Is the CCSD density matrix that of any state? Singlet BeSe at 3.2 Å, (6e, 7o)

The bond is stretched from 1.88 to 3.2 Å. H is the Coulomb Hamiltonian of 6 electrons in the 7 natural orbitals of a ¹A₁ CASSCF/cc-pVDZ solution, with 16 inner orbitals (9 a₁, 1 a₂, 3 b₁, 3 b₂) kept full. This finite model is defined by its integrals in double precision, and its lower bounds say nothing about the continuum.

Orbitals (C2v labels; main atomic weights; outer means beyond the valence shells):
1 (a₁): σ; Be 2s 85%, Se 4p 15%
2 (b₁), 3 (b₂): Se 4pπ
4 (a₁): σ*; Se 4p 85%, Be 2s 15%
5 (b₁), 6 (b₂): Be 2pπ
7 (a₁): outer Se dδ

The determinant Φ with occupations |2220000⟩ lies at −2414.2998 hartree. E is H's lowest singlet eigenvalue, in millihartree (mEh) from there, and −E will be called the correlation energy. Which positivity conditions do the CCSD moments break, and does that take the CCSD energy below E?

Energy bounds are rounded outwards (lower ones down, upper ones up), and the Hartree–Fock, MP2, CCSD and CCSD(T) energies towards E. The bounds' gaps, and the percentages that follow, come from the printed numbers.

⟨H⟩ is linear in the one- and two-electron density matrices (the moments), so its minimum under conditions that every state obeys is a lower bound, here certified in interval arithmetic. The minimizing moments are called the optimum. With annihilators a, occupations n = a†a and their total N, ⟨B†B⟩ ≥ 0 for any linear combination B of monomials aa (D), a†a† (Q) or a†a (G). For aaa (T1) or a†aa (T2), the three-electron terms cancel in ⟨B†B + BB†⟩ ≥ 0. The moments are spin-invariant, and obey the sum rules ⟨X(N − 6)⟩ = ⟨XS_z⟩ = 0 for X = 1 or a†a.

Full CI (142 ¹A₁ functions) gives a state Ψ with the leading weights |2220000⟩ 0.726, |2022000⟩ 0.071, |2202000⟩ 0.071, |1121100⟩ 0.033, |1211010⟩ 0.033, |0220200⟩ 0.020. Another singlet lies only about 9.9 mEh higher, so an optimum may resemble a mixture of states more than Ψ. Ψ proves E ≤ −60.056 and is numerically exact, so a lower bound's gap to that is its own slack. MP2, CCSD (iterated from the CISD amplitudes) and CCSD(T) are floating-point values for the same H, on the restricted Hartree–Fock solution that Φ relaxes to. Its HOMO–LUMO gap is 0.30 hartree. In mEh from Φ, it lies at −5.288, MP2 at −26.919, CCSD at −59.437 and CCSD(T) at −59.815.

The CCSD moments are symmetrized matrix elements between its left (Λ) and right states. They obey the sum rules and give its energy, but since the two states differ, squares need not be positive. Like the optima, they are uncertified. In this selection, n with no arrow counts both spins, and S is an orbital's spin.
rounded mean of | Ψ | CCSD | DQG+T1+T2 | DQG
n₁ | 1.820 | 1.810 | 1.793 | 1.775
n₂, n₃ | 1.802 | 1.815 | 1.789 | 1.767
n₄ | 0.390 | 0.367 | 0.429 | 0.473
n₅, n₆ | 0.090 | 0.094 | 0.096 | 0.104
n₇ | 0.007 | 0.007 | 0.008 | 0.010
a†₄↑a†₄↓a₂↓a₂↑ | −0.242 | −0.231 | −0.230 | −0.213
a†₅↑a†₅↓a₁↓a₁↑ | −0.147 | −0.146 | −0.144 | −0.152
a†₃↑a†₃↓a₂↓a₂↑ | 0.078 | 0.070 | 0.075 | 0.062
S₁·S₄ | −0.040 | −0.051 | −0.052 | −0.039
S₂·S₅ | −0.022 | −0.026 | −0.026 | −0.031

An eigenvalue is the least value of a condition's mean square over B with coefficients of norm 1. For the CCSD moments:
condition | eigenvalue | its operator B
D | −0.0021 | 0.64 a₅↓a₅↑ + 0.64 a₆↓a₆↑ + 0.21 a₁↓a₁↑ − 0.14 a₅↓a₂↑ + 0.14 a₅↑a₂↓ + …
Q | −0.0014 | 0.60 a†₂↑a†₂↓ + 0.60 a†₃↑a†₃↓ + 0.34 a†₄↑a†₄↓ − 0.24 a†₁↑a†₁↓ + 0.13 a†₂↑a†₅↓ + …
G | −0.0042 | 0.47 a†₂↑a₅↑ + 0.47 a†₂↓a₅↓ + 0.47 a†₃↑a₆↑ + 0.47 a†₃↓a₆↓ − 0.20 a†₄↑a₁↑ + …
T1 | −0.0015 | 0.50 a₆↑a₂↑a₁↓ − 0.50 a₅↑a₃↑a₁↓ − 0.44 a₆↓a₂↑a₁↑ + 0.44 a₅↓a₃↑a₁↑ + 0.17 a₄↓a₃↑a₂↑ + …
T2 | −0.0056 | 0.59 n₄↓a₄↑ − 0.26 a†₁↓a₅↑a₂↓ − 0.26 a†₁↓a₆↑a₃↓ + 0.26 n₅↓a₄↑ + 0.26 n₆↓a₄↑ + …

CCSD violates D, for example on orbitals 1 [σ] and 5 [Be 2pπ]. Take B₁ = a₁↓a₁↑ and B₂ = a₅↓a₅↑.
rounded mean of | Ψ | CCSD
B₁†B₁ = n₁↑n₁↓ | 0.8753 | 0.8608
B₂†B₂ = n₅↑n₅↓ | 0.0264 | 0.0239
B₁†B₂ = a†₁↑a†₁↓a₅↓a₅↑ | −0.1473 | −0.1460
In the last column the cross term's size exceeds the Cauchy–Schwarz limit √(0.8608×0.0239) = 0.1434. For B = B₁ + 6B₂, ⟨B†B⟩ = 0.8608 + 36×0.0239 − 12×0.1460 = −0.0308, against 0.0581 in Ψ.

CCSD violates Q, for example on orbitals 1 [σ], 2 [Se 4pπ], 4 [σ*] and 5 [Be 2pπ]. Take B₁ = a†₄↑a†₅↑ and B₂ = a†₁↑a†₂↑.
rounded mean of | Ψ | CCSD
B₁†B₁ = (1−n₄↑)(1−n₅↑) = 1 − n₄↑ − n₅↑ + n₄↑n₅↑ | 0.7707 | 0.7747
B₂†B₂ = (1−n₁↑)(1−n₂↑) = 1 − n₁↑ − n₂↑ + n₁↑n₂↑ | 0.0103 | 0.0049
B₁†B₂ = a₅↑a₄↑a†₁↑a†₂↑ = a†₁↑a†₂↑a₅↑a₄↑ | 0.0566 | 0.0641
In the last column the cross term's size exceeds the Cauchy–Schwarz limit √(0.7747×0.0049) = 0.0616. For B = B₁ − 11B₂, ⟨B†B⟩ = 0.7747 + 121×0.0049 − 22×0.0641 = −0.0426, against 0.7718 in Ψ.

CCSD violates G, for example on orbitals 1 [σ], 2 [Se 4pπ], 4 [σ*] and 5 [Be 2pπ]. Take B₁ = a†₅↑a₁↓, B₂ = a†₂↑a₄↓ and B₃ = a†₁↑a₅↓.
rounded mean of | Ψ | CCSD
B₁†B₁ = n₁↓(1−n₅↑) = n₁↓ − n₁↓n₅↑ | 0.9024 | 0.8967
B₂†B₂ = (1−n₂↑)n₄↓ = n₄↓ − n₂↑n₄↓ | 0.0907 | 0.0827
B₃†B₃ = (1−n₁↑)n₅↓ = n₅↓ − n₁↑n₅↓ | 0.0375 | 0.0385
B₁†B₂ = a†₁↓a₅↑a†₂↑a₄↓ = −a†₁↓a†₂↑a₅↑a₄↓ | −0.0961 | −0.1100
B₁†B₃ = a†₁↓a₅↑a†₁↑a₅↓ = −a†₁↑a†₁↓a₅↓a₅↑ | 0.1473 | 0.1460
B₂†B₃ = a†₄↓a₂↑a†₁↑a₅↓ = −a†₁↑a†₄↓a₅↓a₂↑ | −0.0440 | −0.0506
For B = B₁ − 4B₂ − 9B₃, the last column gives ⟨B†B⟩ = 0.8967 + 16×0.0827 + 81×0.0385 + 8×0.1100 − 18×0.1460 − 72×0.0506 = −0.0528, against 0.3405 in Ψ.

CCSD violates T1, for example on orbitals 2, 3 [Se 4pπ], 5 [Be 2pπ] and 7 [outer Se dδ]. Take B₁ = a₇↑a₅↑a₃↓ and B₂ = a₇↑a₃↓a₂↑ (braces are anticommutators).
rounded mean of | Ψ | CCSD
{B₁†, B₁} = n₃↓n₅↑n₇↑ + (1−n₃↓)(1−n₅↑)(1−n₇↑) = 1 − n₃↓ − n₅↑ − n₇↑ + n₃↓n₅↑ + n₃↓n₇↑ + n₅↑n₇↑ | 0.09262 | 0.09106
{B₂†, B₂} = n₂↑n₃↓n₇↑ + (1−n₂↑)(1−n₃↓)(1−n₇↑) | 0.00170 | −0.00003
{B₁†, B₂} = −[n₃↓n₇↑ − (1−n₃↓)(1−n₇↑)]a†₅↑a₂↑ = (1 − n₃↓ − n₇↑)a†₅↑a₂↑ | −0.00881 | −0.00318
The last column's −0.00003 for B₂ is already impossible, and the cross term makes it worse. For B = B₁ + 17B₂, ⟨B†B + BB†⟩ = 0.09106 − 289×0.00003 − 34×0.00318 = −0.02573, against 0.28438 in Ψ.

CCSD violates T2, for example on orbitals 1 [σ], 2 [Se 4pπ], 4 [σ*] and 5 [Be 2pπ]. Take B₁ = a†₂↓a₅↑a₄↑, B₂ = a†₄↓a₅↑a₂↑, B₃ = a†₅↓a₅↑a₁↑ and B₄ = a†₂↓a₂↑a₁↑.
rounded mean of | Ψ | CCSD
{B₁†, B₁} = (1−n₂↓)n₄↑n₅↑ + n₂↓(1−n₄↑)(1−n₅↑) = n₂↓ − n₂↓n₄↑ − n₂↓n₅↑ + n₄↑n₅↑ | 0.767503 | 0.767351
{B₂†, B₂} = n₂↑(1−n₄↓)n₅↑ + (1−n₂↑)n₄↓(1−n₅↑) | 0.096095 | 0.092061
{B₃†, B₃} = n₁↑n₅↑(1−n₅↓) + (1−n₁↑)(1−n₅↑)n₅↓ | 0.023879 | 0.029941
{B₄†, B₄} = n₁↑n₂↑(1−n₂↓) + (1−n₁↑)(1−n₂↑)n₂↓ | 0.009332 | 0.010505
{B₁†, B₂} = −[n₅↑ + (1−n₅↑)]a†₄↑a†₄↓a₂↓a₂↑ = −a†₄↑a†₄↓a₂↓a₂↑ | 0.241977 | 0.230889
{B₁†, B₃} = −[n₅↑ + (1−n₅↑)]a†₄↑a†₅↓a₂↓a₁↑ = −a†₄↑a†₅↓a₂↓a₁↑ | −0.096078 | −0.110039
{B₁†, B₄} = [(1−n₂↓) + n₂↓]a†₄↑a†₅↑a₂↑a₁↑ = a†₄↑a†₅↑a₂↑a₁↑ | 0.056620 | 0.064080
{B₂†, B₃} = −[n₅↑ + (1−n₅↑)]a†₂↑a†₅↓a₄↓a₁↑ = −a†₂↑a†₅↓a₄↓a₁↑ | −0.044046 | −0.050582
{B₂†, B₄} = −[n₂↑ + (1−n₂↑)]a†₂↓a†₅↑a₄↓a₁↑ = −a†₂↓a†₅↑a₄↓a₁↑ | 0.026056 | 0.029172
{B₃†, B₄} = [n₁↑ + (1−n₁↑)]a†₂↓a†₅↑a₅↓a₂↑ = a†₂↓a†₅↑a₅↓a₂↑ | −0.014627 | −0.017603
For B = B₁ − 8B₂ − 20B₃ − 18B₄, the last column gives ⟨B†B + BB†⟩ = 0.767351 + 64×0.092061 + 400×0.029941 + 324×0.010505 − 16×0.230889 + 40×0.110039 − 36×0.064080 − 320×0.050582 + 288×0.029172 − 720×0.017603 = −0.019133, against 0.303887 in Ψ.

The lower bounds L are:
conditions | L | gap over −E | seconds
DQ | −729.264 | 1114% | 0.03
DQG | −71.646 | 19% | 0.05
DQG+T1 | −68.322 | 14% | 0.1
DQG+T1+T2 | −61.717 | 2.8% | 0.5
Each comes with an identity ⟨H⟩ − L = a sum of squares, which holds for any moments that obey the sum rules. Split by condition, the certificates found give, in mEh:
certificate | moments | D | Q | G | T1 | T2 | rounding | ⟨H⟩ − L
DQ | Ψ | 660.518 | 8.689 | – | – | – | 0.001 | 669.208
DQ | CCSD | 661.011 | 8.816 | – | – | – | 0.000 | 669.827
DQG | Ψ | 1.674 | 2.791 | 7.123 | – | – | 0.002 | 11.590
DQG | CCSD | 2.094 | 2.567 | 7.548 | – | – | 0.000 | 12.209
DQG+T1 | Ψ | 0.899 | 0.000 | 3.912 | 3.454 | – | 0.001 | 8.266
DQG+T1 | CCSD | 0.995 | 0.000 | 4.204 | 3.686 | – | 0.000 | 8.885
DQG+T1+T2 | Ψ | 0.297 | 0.042 | 0.189 | 0.166 | 0.966 | 0.001 | 1.661
DQG+T1+T2 | CCSD | 0.341 | 0.180 | 0.191 | 0.138 | 1.430 | 0.000 | 2.280

CCSD is at least 0.619 mEh above E (about 1.0% of −E), although no state has its moments. CCSD(T) is at least 0.241 mEh above E (about 0.40% of −E). MP2 is at least 33.137 mEh above E (about 55% of −E).